One electron on the bare nuclei of C₄H₁₀O (SMILES COC(C)C)

The 15 nuclei of C₄H₁₀O are fixed by this idealized Z-matrix, in bohr and degrees:
C1
O2 C1 2.7
C3 O2 2.7 C1 114
C4 C3 2.9 O2 111 C1 −75
C5 C3 2.9 O2 107 C1 160
H6 C1 2.05 O2 108 C3 −175
H7 C1 2.05 O2 111 C3 65
H8 C1 2.05 O2 111 C3 −55
H9 C3 2.05 O2 110 C1 45
H10 C4 2.05 C3 111 O2 −175
H11 C4 2.05 C3 111 O2 −55
H12 C4 2.05 C3 111 O2 65
H13 C5 2.05 C3 111 O2 180
H14 C5 2.05 C3 110 O2 −60
H15 C5 2.05 C3 111 O2 60
One nonrelativistic electron in ℝ³ has H = −½Δ − Σ Zᵢ/rᵢ in atomic units. We enclose the deepest levels of this ion, C₄H₁₀O⁴¹⁺.

Bounds are rounded outwards (lower ones down, upper ones up). Percentages come from the printed numbers.

Near a nucleus Z, the other 14 attract by Φ + U₁ + U₂ + …, where the multipole Uₗ has the angular mean square (Mₗrˡ)²/(2l+1), so M₁ is the field. Its 1s level should be near e = −Z²/2 − Φ. Distances are shown rounded, but all sums use them unrounded.
C1: Φ = 8/2.7 + 6/4.53 + 6/5.78 + 6/6.94 + 3×1/2.05 + 1/4.83 + 1/7.62 + 1/6.49 + 1/5.35 + 1/8.54 + 1/7.26 + 1/7.66 ≈ 8.719, so e ≈ −26.719. The fields, 1.1 from O2, 0.29 from C3, 0.24 from H6, 0.24 from H7 and 10 more, combine to M₁ = 1.49; M₂ = 0.363 and M₃ = 0.250.
O2: Φ = 2×6/2.7 + 6/4.62 + 6/4.50 + 1/3.86 + 2×1/3.93 + 1/3.91 + 1/6.39 + 1/5.07 + 1/5.21 + 1/6.31 + 1/4.97 + 1/4.996 ≈ 9.206, so e ≈ −41.206. The fields, 0.82 from C1, 0.82 from C3, 0.30 from C5, 0.28 from C4 and 10 more, combine to M₁ = 1.31; M₂ = 0.464 and M₃ = 0.196.
C3: Φ = 6/4.53 + 8/2.7 + 2×6/2.9 + 1/6.25 + 1/5.13 + 1/4.99 + 1/2.05 + 5×1/4.11 + 1/4.08 ≈ 10.931, so e ≈ −28.931. The fields, 1.1 from O2, 0.71 from C4, 0.71 from C5, 0.29 from C1 and 10 more, combine to M₁ = 0.862; M₂ = 0.297 and M₃ = 0.293.
C4: Φ = 6/5.78 + 8/4.62 + 6/2.9 + 6/4.87 + 1/7.57 + 1/5.27 + 1/6.55 + 1/4.05 + 3×1/2.05 + 1/5.32 + 1/6.62 + 1/5.41 ≈ 8.783, so e ≈ −26.783. The fields, 0.71 from C3, 0.38 from O2, 0.25 from C5, 0.24 from H10 and 10 more, combine to M₁ = 1.28; M₂ = 0.241 and M₃ = 0.193.
C5: Φ = 6/6.94 + 8/4.50 + 6/2.9 + 6/4.87 + 1/8.30 + 1/7.86 + 1/7.36 + 1/3.99 + 1/5.28 + 1/5.45 + 1/6.63 + 3×1/2.05 ≈ 8.564, so e ≈ −26.564. The fields, 0.71 from C3, 0.39 from O2, 0.25 from C4, 0.24 from H13 and 10 more, combine to M₁ = 1.29; M₂ = 0.250 and M₃ = 0.195.

Cutting space into disjoint balls and their exterior, with Neumann conditions, lowers every level. For a nucleus alone in a ball of radius d, the slopes of hydrogen's regular s and p solutions at Zd give floors, in units of Z²: O (d = 0.7) has its first two levels above −0.503×64 and −0.181×64; C (d = 0.9) has its first two levels above −0.504×36 and −0.183×36; H (d = 0.6) has no level under −2.557. In O2's ball the others attract by at most Σ Z/(distance − 0.7) ≈ 2×6/2 + 6/3.92 + 6/3.80 + 1/3.16 + 2×1/3.23 + 1/3.21 + 1/5.69 + 1/4.37 + 1/4.51 + 1/5.61 + 1/4.27 + 1/4.30, which rounds up to 11.7. The exterior's potential is harmonic, so it is lowest on some ball's surface. For each ball, here are that attraction, the floors under its first two levels, and the floor under the potential on its surface.
ball | others | first | second | surface
C1 | 12.2 | −30.4 | −18.8 | −18.9
O2 | 11.7 | −43.9 | −23.3 | −23.2
C3 | 15.6 | −33.8 | −22.2 | −22.3
C4 | 12.1 | −30.3 | −18.7 | −18.8
C5 | 11.8 | −30.0 | −18.4 | −18.5
H9 (the worst H) | 13.5 | −16.1 | – | −15.2
So at most 5 levels lie under ρ = −23.3, set by O2's second level, and the ground energy is at least −43.9, against −882 for the united atom.

With that count, Temple's lower bound lies about σ²/(−23.3 − e) under the energy of a trial function with variance σ². A plain 1s has σ² ≈ M₁²/Z² + 9M₂²/2Z⁴ + 45M₃²/Z⁶. The factor 1 + Σ Uₗ(1/(lZ²) + r/((l+1)Z)), over l ≤ L, cancels those multipoles and gains about 9M₁²/4Z⁴ + 15M₂²/2Z⁶ + 525M₃²/8Z⁸.
C1: σ² ≈ 1.49²/36 + 0.363²/288 + 0.250²/1037 ≈ 0.062, and with every remainder bounded it is at most 0.063, costing 0.063/3.42 = 0.018. Polarizing gains 0.0039 + 2.1×10⁻⁵ + 2.4×10⁻⁶, and leaves σ² ≤ 0.0011, 0.00025, 0.00017 for L = 1, 2, 3.
O2: σ² ≈ 1.31²/64 + 0.464²/910 + 0.196²/5825 ≈ 0.027, and with every remainder bounded it is at most 0.028, costing 0.028/17.9 = 0.0016. Polarizing gains 0.00094 + 6.2×10⁻⁶ + 1.5×10⁻⁷, and leaves σ² ≤ 0.00026, 1.6×10⁻⁵, 7.1×10⁻⁶ for L = 1, 2, 3.
C3: σ² ≈ 0.862²/36 + 0.297²/288 + 0.293²/1037 ≈ 0.021, and with every remainder bounded it is at most 0.022, costing 0.022/5.63 = 0.0039. Polarizing gains 0.0013 + 1.4×10⁻⁵ + 3.4×10⁻⁶, and leaves σ² ≤ 0.00047, 0.00013, 2.7×10⁻⁵ for L = 1, 2, 3.
C4: σ² ≈ 1.28²/36 + 0.241²/288 + 0.193²/1037 ≈ 0.046, and with every remainder bounded it is at most 0.047, costing 0.047/3.48 = 0.014. Polarizing gains 0.0028 + 9.3×10⁻⁶ + 1.5×10⁻⁶, and leaves σ² ≤ 0.00050, 0.00014, 8.9×10⁻⁵ for L = 1, 2, 3.
C5: σ² ≈ 1.29²/36 + 0.250²/288 + 0.195²/1037 ≈ 0.046, and with every remainder bounded it is at most 0.047, costing 0.047/3.26 = 0.014. Polarizing gains 0.0029 + 1.0×10⁻⁵ + 1.5×10⁻⁶, and leaves σ² ≤ 0.00053, 0.00014, 9.1×10⁻⁵ for L = 1, 2, 3.

Lehmann's method treats the 5 functions together: if (H−λ)(H−ρ) is negative on the span of m of them, m levels lie between λ and ρ. Terms between sites are bounded by Cauchy–Schwarz. This and Ritz's upper bounds take 0.7 s of interval arithmetic. The table has each level's enclosure without polarization, its widths before rounding as L grows, and the best enclosure.
level | near | L=0 | widths at L=1, 2, 3 | best | width/Φ
1 | O2 | [−41.2075, −41.2059] | 1×10⁻⁵, 8×10⁻⁷, 3×10⁻⁷ | [−41.2068758, −41.2068754] | 4×10⁻⁶%
2 | C3 | [−28.9348, −28.9310] | 8×10⁻⁵, 2×10⁻⁵, 5×10⁻⁶ | [−28.932317, −28.932311] | 5×10⁻⁵%
3 | C4 | [−26.797, −26.782] | 0.0001, 4×10⁻⁵, 2×10⁻⁵ | [−26.78573, −26.78569] | 0.0005%
4 | C1 | [−26.738, −26.718] | 0.0003, 7×10⁻⁵, 4×10⁻⁵ | [−26.72296, −26.72291] | 0.0006%
5 | C5 | [−26.579, −26.563] | 0.0002, 4×10⁻⁵, 3×10⁻⁵ | [−26.56665, −26.56662] | 0.0004%

The C levels spread over at least 2.36, from C3 up to C5. To more digits C1's e is in [−26.7189927, −26.7189926], so level 4 lies between 0.00391 and 0.00397 below it. The balls' −43.9 was 6.5% too low.